Bounds on the spread of a π₁ hole in 4-thiouracil

4-Thiouracil, C₄H₄N₂OS, is the planar ring NH–C(O)–NH–C(S)–CH–CH, numbered 1 to 6 in that order, with O7 on C2 and S8 on C4. The ring atoms lie on a circle in the yz plane, with z pointing from its centre to N1 and numbers increasing from +z towards +y, and outside bonds are radial. It has N1–C2 = 1.39, C2–N3 = 1.39, N3–C4 = 1.38, C4–C5 = 1.45, C5–C6 = 1.36, C6–N1 = 1.37, C2–O7 = 1.22, C4–S8 = 1.66, N–H = 1.01 and C–H = 1.09 Å. Ĥ is the Coulomb Hamiltonian of 10 π electrons (56 more are frozen) in 8 orbitals: π₁² π₂² π₃² π₄² π₅² of Hartree–Fock (RHF) in cc-pVDZ, and the 3 virtual π combinations closest to the STO-3G space. Its rounded integrals define a finite-basis problem, not the continuum one. Energies are in eV, with totals counted from E(RHF) = −735.142 Eh. The Fock levels are π₁ −18.12 (28% on C2), π₂ −14.63 (37% each on N1 and N3), π₃ −14.04 (40% on O7), π₄ −10.64, π₅ −8.77 (58% on S8), π₆ 3.73 (35% on C4), π₇ 6.21 (44% on C2) and π₈ 9.77 (23% on C5). Percentages are uncertified weights of orbitals on atoms and, below, of vectors in excitations i → a of the RHF determinant (only the largest are listed).

ψ is the lowest of 1176 ¹A′ states (in Cs). An electron is suddenly removed from π₁. Bound the probability F(t) that the ion is left less than t above ψ, from k Lanczos steps on the normalized hole state. Their diagonal and off-diagonal elements a_k and b_k are fixed by its first 2k energy moments (ψ comes from an untimed, verified diagonalization). Bounds are rounded outwards. Widths are taken from the printed bounds; other table entries, intermediate steps and diagnostics use unrounded values.

The π₁ spin orbital has occupation 0.9930, and its hole spreads over 2352 ²A″ states with mean a₁ = 18.025, against Koopmans' 18.12. The variance, b₁² = 4.136², is 15% π₃ π₄ → π₇, 13% π₁ π₅ → π₆ and 11% π₂ π₄ → π₆. By Cantelli, F(10) ≤ 4.136²/(4.136² + 8.025²) ≈ 0.210 and F(34) ≥ 15.975²/(4.136² + 15.975²) ≈ 0.937.

With a₂ = 26.536 and b₂ = 7.072, the orthonormal polynomials at t = 22 are p₁ = 3.975/4.136 = 0.9611 and p₂ = (−4.536×0.9611 − 4.136)/7.072 = −1.2013. So a line at 22 can hold at most 1/(1 + 0.9611² + 1.2013²) ≈ 0.298. It does so when the Lanczos matrix is extended to 3×3 with the diagonal element 22 − 7.072×0.9611/(−1.2013) ≈ 27.7, which gives the rounded weights 0.6733 at 15.5, 0.2970 at 22 and 0.0297 at 34.7. By the Chebyshev–Markov–Stieltjes inequalities, its weight below t, without and with that line, encloses the true one: F(22) is in [0.673, 0.971]. No gap is needed.

The chain goes on with (a, b) = (34.2, 10.6), (38.7, 14.1), …, and 32 steps take 170 ms. The table bounds F(t), and its last row the most that any cell of a fine partition of the energy axis can hold:
t | k = 1 | k = 2 | k = 4 | k = 8 | k = 16 | k = 32
10 | [0, 0.210] | [0, 0.050] | [0, 0.005] | [0, 0.002] | [0, 0.001] | [0, 0.001]
14 | [0, 0.514] | [0, 0.309] | [0, 0.115] | [0, 0.084] | [0, 0.031] | [0.001, 0.007]
16 | [0, 0.807] | [0, 0.794] | [0.010, 0.768] | [0.036, 0.743] | [0.157, 0.690] | [0.285, 0.626]
18 | [0, 1] | [0.180, 0.932] | [0.486, 0.838] | [0.551, 0.807] | [0.590, 0.784] | [0.655, 0.746]
20 | [0.185, 1] | [0.513, 0.953] | [0.631, 0.898] | [0.666, 0.867] | [0.704, 0.836] | [0.737, 0.809]
22 | [0.480, 1] | [0.673, 0.971] | [0.698, 0.955] | [0.725, 0.934] | [0.763, 0.898] | [0.787, 0.868]
26 | [0.787, 1] | [0.807, 0.998] | [0.850, 0.990] | [0.872, 0.984] | [0.896, 0.976] | [0.916, 0.967]
34 | [0.937, 1] | [0.964, 1] | [0.973, 1] | [0.979, 0.999] | [0.983, 0.998] | [0.986, 0.997]
any one line | ≤ 1 | ≤ 0.90 | ≤ 0.76 | ≤ 0.72 | ≤ 0.63 | ≤ 0.47

Diagonalization (uncertified) finds the main lines 0.18 at 15.18 (16% π₁ hole), 0.22 at 15.46 (25% π₃ π₅ → π₇), 0.20 at 16.27 (20% π₄ π₅ → π₆) and 0.054 at 16.85 (11% π₅² → π₆). The widest interval left, at t = 16, is 0.27 eV from the line at 16.27. At k = 32, the moments prove that no state of the ion holds half of the π₁ hole, so the orbital picture fails for it.

For each hole, the same bounds on F at a window's two ends bound the weight in it:
hole | occupation | a₁ | b₁ | k | heaviest Ritz line | window | weight in it
π₁ | 0.993 | 18.02 | 4.14 | 32 | 0.457 at 15.47 | 13 to 17 | [0.547, 0.714]
π₂ | 0.992 | 14.48 | 4.36 | 32 | 0.594 at 12.61 | 11 to 15 | [0.773, 0.808]
π₃ | 0.982 | 14.37 | 4.18 | 32 | 0.685 at 12.38 | 10 to 14 | [0.726, 0.741]
π₄ | 0.982 | 10.87 | 4.28 | 32 | 0.879 at 9.53 | 8 to 12 | [0.878, 0.880]
π₅ | 0.978 | 9.12 | 3.24 | 32 | 0.904 at 8.17 | 6 to 10 | [0.904, 0.905]